Ground-state bootstrap of a double well coupled to two harmonic modes

On the whole of ℝ³, with ħ = 1, H = ½(p_x² + p_y² + p_z²) + V and
  V = 0.5(x² − 1)² + 0.5(y − x)² + 2(z − y)².
Bound the ground energy E₀ on both sides.

Bounds, including derived ones, are rounded outwards (lower ones down, upper ones up). Widths, growth factors and percentages come from the printed numbers, and keep two significant digits.

Expanded, V = 0.5x⁴ − 0.5x² − xy + 2.5y² − 4yz + 2z² + 0.5. The ground state is invariant under (x, y, z) → (−x, −y, −z). The partial derivatives of V are
  V_x = 2x³ − x − y
  V_y = −x + 5y − 4z
  V_z = −4y + 4z
Stationarity, ⟨[H, O]⟩ = 0, gives
  O = xp_x: ⟨p_x²⟩ = 2⟨x⁴⟩ − ⟨x²⟩ − ⟨xy⟩
  O = yp_y: ⟨p_y²⟩ = −⟨xy⟩ + 5⟨y²⟩ − 4⟨yz⟩
  O = zp_z: ⟨p_z²⟩ = −4⟨yz⟩ + 4⟨z²⟩
  O = xp_y − yp_x: −2⟨x³y⟩ − ⟨x²⟩ + 6⟨xy⟩ − 4⟨xz⟩ + ⟨y²⟩ = 0
  O = xp_z − zp_x: −2⟨x³z⟩ − 4⟨xy⟩ + 5⟨xz⟩ + ⟨yz⟩ = 0
So E₀ = ⟨ε⟩, with ε = 1.5x⁴ − x² − 2xy + 5y² − 8yz + 4z² + 0.5.

Every state has ⟨O†O⟩ ≥ 0, and the ground state also has ⟨O†[H, O]⟩ ≥ 0, as O cannot lower its energy. For O = ∂_x + W, with a polynomial W, these are ⟨P⟩ ≥ 0 and ⟨N⟩ ≥ 0, where
  P = xV_x + W² − W_x, N = ½V_xx − 2WV_x + 0.5|∇W|², and likewise in the other variables.

From below:
  O = ∂_x + 0.9x − 0.5y − 0.2z: P₁ = 2x⁴ − 0.19x² − 1.9xy − 0.36xz + 0.25y² + 0.2yz + 0.04z² − 0.9
  O = ∂_y − 0.5x + 1.8y − 1.2z: P₂ = 0.25x² − 2.8xy + 1.2xz + 8.24y² − 8.32yz + 1.44z² − 1.8
  O = ∂_z − 0.2x − 1.2y + 1.6z: P₃ = 0.04x² + 0.48xy − 0.64xz + 1.44y² − 7.84yz + 6.56z² − 1.6
  ε − 0.486P₁ − 0.499P₂ − 0.48P₃ = 0.528x⁴ − 1.05161x² + 0.0902xy − 0.11664xz + 0.07554y² − 0.18232yz + 0.1132z² + 2.6036
This equals 2.03 + Σ vᵀGv, where the positive pivots of G's Gaussian elimination show that it is a sum of squares:
  v = (x², 1), G = [0.528, −0.542805; −0.542805, 0.5736], pivots ≈ 0.53, 0.016
  v = (z, y, x), G = [0.1132, −0.09116, −0.05832; −0.09116, 0.07554, 0.0451; −0.05832, 0.0451, 0.034], pivots ≈ 0.11, 0.0021, 0.0023
Hence E₀ ≥ 2.03.

Give weight 1 to x and weight 2 to y, z and each momentum. Both conditions, for all O up to a total weight, and stationarity, for products of two such O, form a semidefinite program in the moments. Its least and greatest ⟨H⟩ bound E₀, and its duals are checked exactly. The width between the bounds is relative to the zero-point energy, E₀ − min V ≈ 2.52.

constraints | free moments | lower | upper | width | seconds
⟨V⟩ with position moments only | 7 | 0 | none | — | 0.01
weight 2, without ⟨O†[H, O]⟩ ≥ 0 | 6 | 2.10 | none | — | 0.01
weight 2 (8 operators) | 6 | 2.10 | 2.66 | 0.22 | 0.03
weight 3 (14 operators) | 15 | 2.500 | 2.63 | 0.052 | 0.05
weight 4 (35 operators) | 31 | 2.51799 | 2.51831 | 1.3×10⁻⁴ | 0.2
weight 5 (56 operators) | 69 | 2.51810696 | 2.51810855 | 6.3×10⁻⁷ | 1
weight 6 (112 operators) | 107 | 2.51810769 | 2.51810770 | 4.0×10⁻⁹ | 13

Trial states give E₀ ≤ 2.95 (Hartree product) and E₀ ≤ 2.51810774 (24 oscillator states a variable). The bootstrap's upper bound passes the first at weight 2.

With constraints left out at weight 4, each bound's distance from the opposite end of the best interval, [2.51810769, 2.51810770], grows by the factor in brackets:

restriction | lower | upper
momenta appear in no product | 2.490 (×240) | 2.66 (×700)
no product of two momenta | 2.51719 (×7.8) | 2.534 (×79)
⟨O†[H, O]⟩ ≥ 0 only to weight 3, stationarity kept | 2.500 (×150) | 2.63 (×550)
⟨O†O⟩ only to weight 3 | 2.51735 (×6.4) | 2.537 (×93)
no O of weight 4 acts on y | 2.51742 (×5.8) | 2.539 (×100)

The same constraints bound other means. The further columns are uncertified.

mean of | certified at weight 4 | a loose optimum at weight 2, without ⟨O†[H, O]⟩ ≥ 0 | Hartree product state
x² | [0.56123, 0.56197] | 1.06 | 0.45
y² | [0.63592, 0.63668] | 1.03 | 0.22
z² | [0.69192, 0.69268] | 1.08 | 0.25
xy | [0.28632, 0.28708] | 0.72 | 0 within 10⁻⁴
yz | [0.49000, 0.49075] | 0.88 | 0 within 10⁻⁴
xz | [0.26599, 0.26675] | 0.69 | 0 within 10⁻⁴
x⁴ | [0.7497, 0.7509] | 1.12 | 0.52
p_x² | [0.65189, 0.65260] | 0.46 | 0.59

The covariance of x and y is in [0.28632, 0.28708], so they are correlated. O = 0.82x + 0.97y + z − 0.08x³ has zero mean, ⟨O[H, O]⟩ ≤ 1.2178 and ⟨O²⟩ ≥ 3.3103, so E₁ − E₀ ≤ 0.368 (diagonalization gives 0.365). A Gaussian with variances 0.41, 0.22 and 0.25 gives E₀ ≤ 2.971, above the best upper bound by 18% of the zero-point energy.